Bounds on the magnetization curve of the spin-1/2 Heisenberg antiferromagnet on the pendant-spin NiAs net, J = (1, 1, 1)

Spins 1/2 sit on the infinite NiAs net with one extra site hanging from every site. Its 3D cell has eight sites (A1, A2, B1, B2, C1, C2, D1, D2), and B1(−1,0,0) is B1 shifted by (−1,0,0) cells. Each cell's 16 bonds form three symmetry classes:
class 1, J₁ = 1: A1–B1, A1–B1(−1,0,0), A1–B1(0,1,0), A1–B2, A1–B2(1,0,0), A1–B2(0,−1,0), A2–B1, A2–B1(−1,0,0), A2–B1(0,1,0), A2–B2(0,0,1), A2–B2(1,0,1), A2–B2(0,−1,1) (making a connected net)
class 2, J₂ = 1: A1–C2, A2–C1 (to the pendant sites, making dimers)
class 3, J₃ = 1: B1–D2, B2–D1 (to the pendant sites, making dimers)
H = Σ J Sᵢ·Sⱼ − h Σ Sᶻᵢ counts each bond once, with ħ = 1. Bound the ground-state energy per site e at every h ≥ 0, and the field h* at which all spins become polarized.

Decimal bounds and ranges are rounded outwards (lower ends down, upper ends up). Gaps come from the rounded bounds.

Let c₁, c₂, c₃ be the mean of ⟨S·S⟩ over each class, and m that of ⟨Sᶻ⟩, which by site letter is m = (1/4)m(A) + (1/4)m(B) + (1/4)m(C) + (1/4)m(D). Then e = (3/2)c₁ + (1/4)c₂ + (1/4)c₃ − hm. A piece with total spin T has Tᶻ ≤ T, so any rising line under its levels, plotted against T, is an operator inequality in Tᶻ. Averaged over the piece's symmetry copies, it holds for these means in any state. S₁, S₂, … are a piece's spins as listed, and a sum of spins shares its letter with its quantum number.

The bond A1–B1 has levels −3/4, 1/4 at T = 0, 1, so c₁ ≥ max[−3/4, m(A) + m(B) − 3/4].
The bond A1–C2 likewise gives c₂ ≥ max[−3/4, m(A) + m(C) − 3/4].
The bond B1–D2 likewise gives c₃ ≥ max[−3/4, m(B) + m(D) − 3/4].
(a) On the six-arm star {A1, B1, B2, B1(−1,0,0), B1(0,1,0), B2(1,0,0), B2(0,−1,0)}, K = S₂+…+S₇ and T = S₁+K give S₁·K = (1/2)T(T+1) − (1/2)K(K+1) − 3/8. Its lowest level for each T is −1, −3/2, −2, 3/2 at T = 1/2, 3/2, 5/2, 7/2, and Tᶻ averages to m(A) + 6m(B). So
  6c₁ ≥ max[−2, (7/2)m(A) + 21m(B) − 43/4].
(b) On the seven-arm star {A1, B1, B2, C2, B1(−1,0,0), B1(0,1,0), B2(1,0,0), B2(0,−1,0)}, K = S₂+…+S₈ and T = S₁+K give S₁·K = (1/2)T(T+1) − (1/2)K(K+1) − 3/8. Its lowest level for each T is −3/4, −5/4, −7/4, −9/4, 7/4 at T = 0, 1, 2, 3, 4, and Tᶻ averages to m(A) + 6m(B) + m(C). So
  6c₁ + c₂ ≥ max[−9/4, 4m(A) + 24m(B) + 4m(C) − 57/4].

Minimizing e under these, with c₁ ≤ 1/4, c₂ ≤ 1/4, c₃ ≤ 1/4, |m(A)| ≤ 1/2, |m(B)| ≤ 1/2, |m(C)| ≤ 1/2 and |m(D)| ≤ 1/2, gives a broken line:
h | optimal c₁, c₂, c₃ | optimal m(A), m(B), m(C), m(D) | e ≥
0 to 1 | −1/3, −1/4, −3/4 | 1/2, −1/12, 0, 1/12 | −3/4 − (1/8)h
1 to 7 | −1/3, 1/4, −1/3 | 1/2, −1/12, 1/2, 1/2 | −25/48 − (17/48)h
above 7 | 1/4, 1/4, 1/4 | 1/2, 1/2, 1/2, 1/2 | 1/2 − (1/2)h
As e is concave in h, and its slope is at least −1/2, only the corners need proof, each by a positive combination of the inequalities:
  h = 0: e = (1/4)c₃ + (1/4)(6c₁ + c₂) ≥ −3/16 − 9/16 = −3/4
  h = 1: e = (1/4)(c₂ − m(A) − m(C)) + (1/4)(c₃ − m(B) − m(D)) + (3/2)c₁ ≥ −3/16 − 3/16 − 1/2 = −7/8
  h = 7: e = (3/2)(−m(C)) + (3/2)(−m(D)) + (3/2)(c₁ − m(A) − m(B)) + (1/4)(c₂ − m(A) − m(C)) + (1/4)(c₃ − m(B) − m(D)) ≥ −3/4 − 3/4 − 9/8 − 3/16 − 3/16 = −3

Trial states give upper bounds. In the cone state the spins have azimuth 0° at A1, 0° at A2, 180° at B1, 180° at B2, 180° at C1, 180° at C2, 0° at D1, 0° at D2 in every cell, and one polar angle θ. So e ≤ −(1/2) sin²θ + (1/2) cos²θ − (1/2)h cos θ, which is least at cos θ = (1/4)h, up to 1.
State 1 has A1, A2, D1 and D2 down and the rest up: c₁ = −1/4, c₂ = −1/4, c₃ = −1/4 and m = 0, so e ≤ −1/2.
State 2 has A1 and A2 down and the rest up: c₁ = −1/4, c₂ = −1/4, c₃ = 1/4 and m = 1/4, so e ≤ −3/8 − (1/4)h.
State 3 has all spins up: c₁ = 1/4, c₂ = 1/4, c₃ = 1/4 and m = 1/2, so e ≤ 1/2 − (1/2)h.

The pieces are added one at a time below. Gaps are relative to 0.500, the size of the trial energy at h = 0. The last column is what the inequalities allow once e is at most the trial energy, before that is rounded.
h | e ≥ from bonds | with (a) | with (b) | e ≤ | gap | m over its saturated value
0 | −1.500 | −0.875 | −0.750 | −0.500 (state 1) | 50% | ≤ 0.72
1 | −1.500 | −0.875 | −0.875 | −0.625 (state 2) | 50% | ≤ 0.80
2 | −1.750 | −1.230 | −1.230 | −0.875 (state 2) | 71% | 0.12 to 0.85
3 | −2.000 | −1.584 | −1.584 | −1.125 (state 2) | 92% | 0.25 to 0.94
4 | −2.250 | −1.938 | −1.938 | −1.500 (state 3) | 88% | 0.41 to 1.00
5 | −2.500 | −2.292 | −2.292 | −2.000 (state 3) | 58% | 0.56 to 1.00
6 | −2.750 | −2.646 | −2.646 | −2.500 (state 3) | 29% | 0.65 to 1.00

Above h = 7 the lower bound equals the polarized state's energy, so h* ≤ 7. The cone is lower than that state up to h = 4. Small tilts εu, with u = 9, 9, −9, −9, −1, −1, 1, 1 on A1, A2, B1, B2, C1, C2, D1, D2, do better. As Σ(uᵢ − uⱼ)² is 3888, 200 and 200 by class, they change a cell's energy by ε²/2 times hΣSᵢuᵢ² − ΣJSᵢSⱼ(uᵢ − uⱼ)² = 164h − 1072, which is negative for h < 268/41. So 6.536 ≤ h* ≤ 7.000.